Two bosons in a harmonic trap with a barrier, in one dimension

Two bosons (ħ = m = 1) move in the continuum on the whole line, in the potential v(x) = 0.5x² + exp(−(x − 1)²). They have the Gaussian repulsion w(r) = 4 exp(−r²). E is the lowest level, and E′ the second level.

Bounds, including those on v, orbital energies and Onsager's cost, are rounded outwards (lower ones down, upper ones up). Tabulated gaps come from the printed numbers.

Cutting the line at ±5 with Neumann conditions can only lower E, and v ≥ 12.500 outside. With one or two particles out there, their repulsion dropped and the rest bounded as below, the energy is at least 0.839 + 12.500 = 13.339 or 2 × 12.500 = 25.000. So a lower bound for |x| < 5 holds on the whole line, up to 13.339.

Inside the cuts, orbitals 1 to 4 have energies of at least 0.839, 1.946, 2.839, 3.750. Dropping w gives E ≥ 2 × 0.839 = 1.678.

Onsager: w is positive definite, so the two particles with countercharges 0.8 and 0.7 at −1 and 0.75 have energy ≥ 0, self-terms included. In place of their repulsion, v gains 0.8w(|x + 1|) + 0.7w(|x − 0.75|), at a cost of ½(2 + 0.8² + 0.7²)w(0) + 0.56w(1.75) ≤ 6.365. The new levels inside the cuts give E ≥ 2 × 3.622 − 6.365 = 0.879, worse than dropping w.

A preliminary trial state gives E ≤ 3.21. Bazley's inequality w ≥ P[P(w + c)⁻¹P]⁻¹P − c holds for any projection P and shift c > 0. If P keeps the orbital products with energy under the cutoff 3.21 + c, all others stay at or above 3.21, and a finite matrix gives the bound. For the orbitals (1,1) alone, ⟨w⟩ ≈ 2.407 would become 1/0.5096 − 0.5 ≈ 1.462 at c = 0.5. The cutoff 3.71 keeps (1,1), (1,2) and (1,3), where 1/(w + 0.5) ≈ [[0.510, −0.046, 0.277], [−0.046, 0.590, −0.198], [0.277, −0.198, 1.114]]. From unrounded entries and orbital energies, H becomes [[3.448, −0.015, −0.567], [−0.015, 4.087, 0.324], [−0.567, 0.324, 4.275]], which gives 3.139. The best trial state's main configurations in the first eight orbitals have these uncertified weights.
orbitals | energy | in that matrix's lowest state | in the best trial state
(1,1) | 2 × 0.839 = 1.678 | 0.7518 | 0.5871
(1,3) | 0.839 + 2.839 = 3.678 | 0.2260 | 0.2241
(2,2) | 2 × 1.946 = 3.892 | left out | 0.1565
(1,2) | 0.839 + 1.946 = 2.785 | 0.0222 | 0.0285
(1,4) | 0.839 + 3.750 = 4.589 | left out | 0.0012
(2,4) | 1.946 + 3.750 = 5.696 | left out | 0.0012
(3,3) | 2 × 2.839 = 5.678 | left out | 0.0007
all others | – | under 0.0005 | 0.0007

Rayleigh–Ritz with walls at ±5 gives upper bounds, and gaps are relative to w's effect, 1.53.
c | cutoff | Neumann states | lower | upper | gap | time
0.5 | 3.71 | 3 | 3.13 | 3.64 | 33% | 20 ms
3 | 6.21 | 9 | 3.2082 | 3.2106 | 0.16% | 20 ms
7 | 10.21 | 25 | 3.20921 | 3.21013 | 0.060% | 20 ms
15 | 18.21 | 85 | 3.209494 | 3.209566 | 0.0047% | 30 ms
30 | 33.21 | 213 | 3.2095043 | 3.2095060 | 0.00011% | 50 ms
At the fixed cutoff 18.21, c = 0.75 gives 3.208769, c = 7.5 gives 3.209428, c = 15 gives 3.209494 and c = 16.5 gives only the omitted states' 18.21 − 16.5 = 1.71. Altogether 3.2095043 ≤ E ≤ 3.2095060. Even without w, the enclosures of the orbital energies would leave a gap of 1.1×10⁻⁶.

The same method encloses the other states.
state | bound without w (inside the cuts) | main orbitals and weight | lower | upper | minus E
second level | 2.785 | (1,2), 50% | 4.0475712 | 4.0475737 | [0.8380652, 0.8380694]
third level | 3.678 | (1,3), 34% | 4.8396553 | 4.8396615 | [1.6301493, 1.6301572]

Other repulsions give:
w | E | E′ − E
0.4 exp(−r²) | [1.91221, 1.91222] | [1.08456, 1.08458]
exp(−r²) | [2.23420, 2.23421] | [1.04047, 1.04049]
2 exp(−r²) | [2.67821, 2.67823] | [0.94877, 0.94880]
6 exp(−r²) | [3.45662, 3.45663] | [0.81812, 0.81814]